Pairing of 28 active spin-½ fermions in momentum shells of a periodic square: quasi-spin bounds

Above one frozen level, the model keeps four levels at ε = 0, 1, 3, 4 (in model units), with room for 4, 4, 4, 8 time-reversed pairs. Of the 28 spin-½ fermions, one in level 1 and one in level 3 stay unpaired (seniority 2), and their fixed energy 3 is left out. With p_j pairs in level j, and S₊ = Σ S_j₊ creating a pair in any state,
H = 2 p₂ + 6 p₃ + 8 p₄ − G S₊S₋, G = 0.1.
Bound the lowest energy E in this sector.

Bounds are rounded outwards (lower ones down, upper ones up), and the terms that go into them to the safe side. Gaps come from the printed numbers, unless stated otherwise.

Blocking leaves Ω = 3, 4, 3, 8 places for 13 pairs. The levels are quasi-spins 3/2, 2, 3/2, 4, with S_j₊S_j₋ = p_j(Ω_j − p_j + 1). The Fermi sea p = (3, 4, 3, 3) gives E ≤ 50 − 0.1·(3·1 + 4·1 + 3·1 + 3·6) = 47.2. The total quasi-spin is ≤ 9, so its Casimir gives S₊S₋ ≤ 13·6 = 78 and E ≥ 50 − 0.1·78 = 42.2. The state φ that attains 78 fills each level to 13/18, and has energy (13/18)·90 − 7.8 ≤ 57.200.

Pair vibrations (RPA). Close the lowest three levels, with ten pairs and energy 26. Let b = S_j₋/√Ω_j above and S_j₊/√Ω_j below. Then b†b is at most the number of excitations and [b, b†] ≤ 1, so Bogoliubov's sum of squares for true bosons, if stable, still bounds H from below. Give the bosons the coupling 0.073, and bound the other 0.027 of G by the Casimir. The modes solve
3/z + 4/(z − 2) + 3/(z − 6) + 8/(8 − z) = 1/0.073.
At z = 7.2012 the left side is at most 0.4166 + 0.7691 + 2.4976 + 10.0151 < 1/0.073, so this chemical potential is stable, and the roots below that are ≤ 0.1948, 2.3384 and 6.4117. Their shifts from the closed levels give the zero-point energy, and the three extra pairs count at the chemical potential, so E ≥ 26 + 3·7.2012 − (0.1948 − 0) − (2.3384 − 2) − (6.4117 − 6) − 0.027·78 ≥ 44.552.

Two-level pieces. Write H as a sum of three pieces, each with one step of the spectrum and a share of G, so that E is at least the sum of their minima. With q pairs above level k, a piece is tridiagonal in q, for two quasi-spins that Perron–Frobenius makes maximal.
k | piece | quasi-spins | q | lowest ≥
1 | 2 q − 0.001 S₊S₋ | 3/2, 15/2 | 10 to 13 | 19.9369
2 | 4 q − 0.036 S₊S₋ | 7/2, 11/2 | 6 to 11 | 22.3700
3 | 2 q − 0.063 S₊S₋ | 5, 4 | 3 to 8 | 3.6943
Piece 1 has diagonal (19.937, 21.941, 23.949, 25.961) and off-diagonal −0.001·(√165, √192, √117). Shifted by −19.9369, its pivots are 0.000100, 0.354, 4.01, 6.0 > 0.
Piece 2 has diagonal (22.452, 26.308, 30.308, 34.452, 38.74, 43.172) and off-diagonal −0.036·(√245, √384, √405, √320, √165). Shifted by −22.3700, its pivots are 0.0820, 0.0658, 0.375, 10.7, 16.3, 21 > 0.
Piece 3 has diagonal (4.236, 5.606, 7.228, 9.102, 11.228, 13.606) and off-diagonal −0.063·(√200, √360, √432, √392, √240). Shifted by −3.6943, its pivots are 0.542, 0.446, 0.332, 0.247, 1.25, 9.1 > 0.
Summing all three, E ≥ 46.001.

Barta. No off-diagonal element of H is positive, so E is at least the least local energy Hψ/ψ of any ψ > 0. With the amplitude Π x_j^p_j on each placement of the 13 pairs, Hψ/ψ = Σ 2ε_j p_j − G[13 + (Σ p_j/x_j)(Σ (Ω_j − p_j) x_j)]. For x = 1, 0.754, 0.377, 0.112, the five lowest of the 47 fillings p and the highest are
(3, 4, 3, 3): 50 − 0.1·(13 + 43.0484·0.56) ≥ 46.289
(3, 4, 0, 6): 56 − 0.1·(13 + 61.8765·1.355) ≥ 46.315
(3, 2, 0, 8): 68 − 0.1·(13 + 77.0811·2.639) ≥ 46.358
(1, 4, 0, 8): 72 − 0.1·(13 + 77.7337·3.131) ≥ 46.361
(2, 3, 0, 8): 70 − 0.1·(13 + 77.4074·2.885) ≥ 46.367
(0, 4, 3, 6): 74 − 0.1·(13 + 66.8341·3.224) ≥ 51.152
So E ≥ 46.289.

Cauchy–Schwarz. Here the hole ordering S₊S₋ = S₋S₊ + 8 does better. With weights w = 0.0375, 0.0667, 0.15, 0.7458 of sum 1, S₋S₊ ≤ Σ S_j₋S_j₊/w_j, so H ≥ Σ f_j(p_j) − 0.8 with convex f_j:
f₁ = −(0.1/0.0375)(p + 1)(3 − p), increments −2.667, 2.667, 8.000
f₂ = 2 p − (0.1/0.0667)(p + 1)(4 − p), increments −0.999, 2.000, 4.999, 7.997
f₃ = 6 p − (0.1/0.15)(p + 1)(3 − p), increments 5.333, 6.667, 8.000
f₄ = 8 p − (0.1/0.7458)(p + 1)(8 − p), increments 7.195, 7.464, 7.732, 8.000, 8.268, 8.536, 8.805, 9.073
The 13 smallest increments end at 8.000 (next: 8.000) and give p = (3, 4, 3, 3), so E ≥ 0 + 8 + 18 + 21.3183 − 0.8 ≥ 46.5183.

The projected BCS state (S₁₊ + 0.75 S₂₊ + 0.27 S₃₊ + 0.067 S₄₊)¹³|blocked⟩/13! has a squared norm of about 2.57×10⁻¹⁰, the t¹³ coefficient of (1 + t)³ (1 + 0.5625 t)⁴ (1 + 0.0729 t)³ (1 + 0.004489 t)⁸. It has ⟨p⟩ ≈ 2.98, 3.96, 2.80, 3.25 and, from unrounded values, Σ 2ε_j⟨p_j⟩ ≤ 50.74106 and ⟨S₊S₋⟩ ≥ 41.75346, so E ≤ 50.74106 − 0.1·41.75346 ≤ 46.5658. Barta's least and greatest local energies Hψ/ψ for a converged ψ > 0 (47 components, 10 ms) give 46.5640 ≤ E ≤ 46.5641, with ⟨p⟩ ≈ 2.98, 3.96, 2.80, 3.25. That upper bound is a gain of 0.6359 on the sea, of which this projected state misses 0.27%.

The column G = 0.1 gives the gap from each lower bound above to 46.5641, as a share of that gain. The other two use their own gains, and retuned, unrounded bounds.
method | G = 0.025 | G = 0.1 | G = 0.4 | time
Casimir | 3593% | 686% | 105% | <1 ms
bosons | 518% | 316% | 81% | 40 ms
two-level pieces | 110% | 89% | 10% | 30 ms
Barta | 74% | 43% | 7.1% | 30 ms
Cauchy–Schwarz | 0.24% | 7.2% | 33% | 50 ms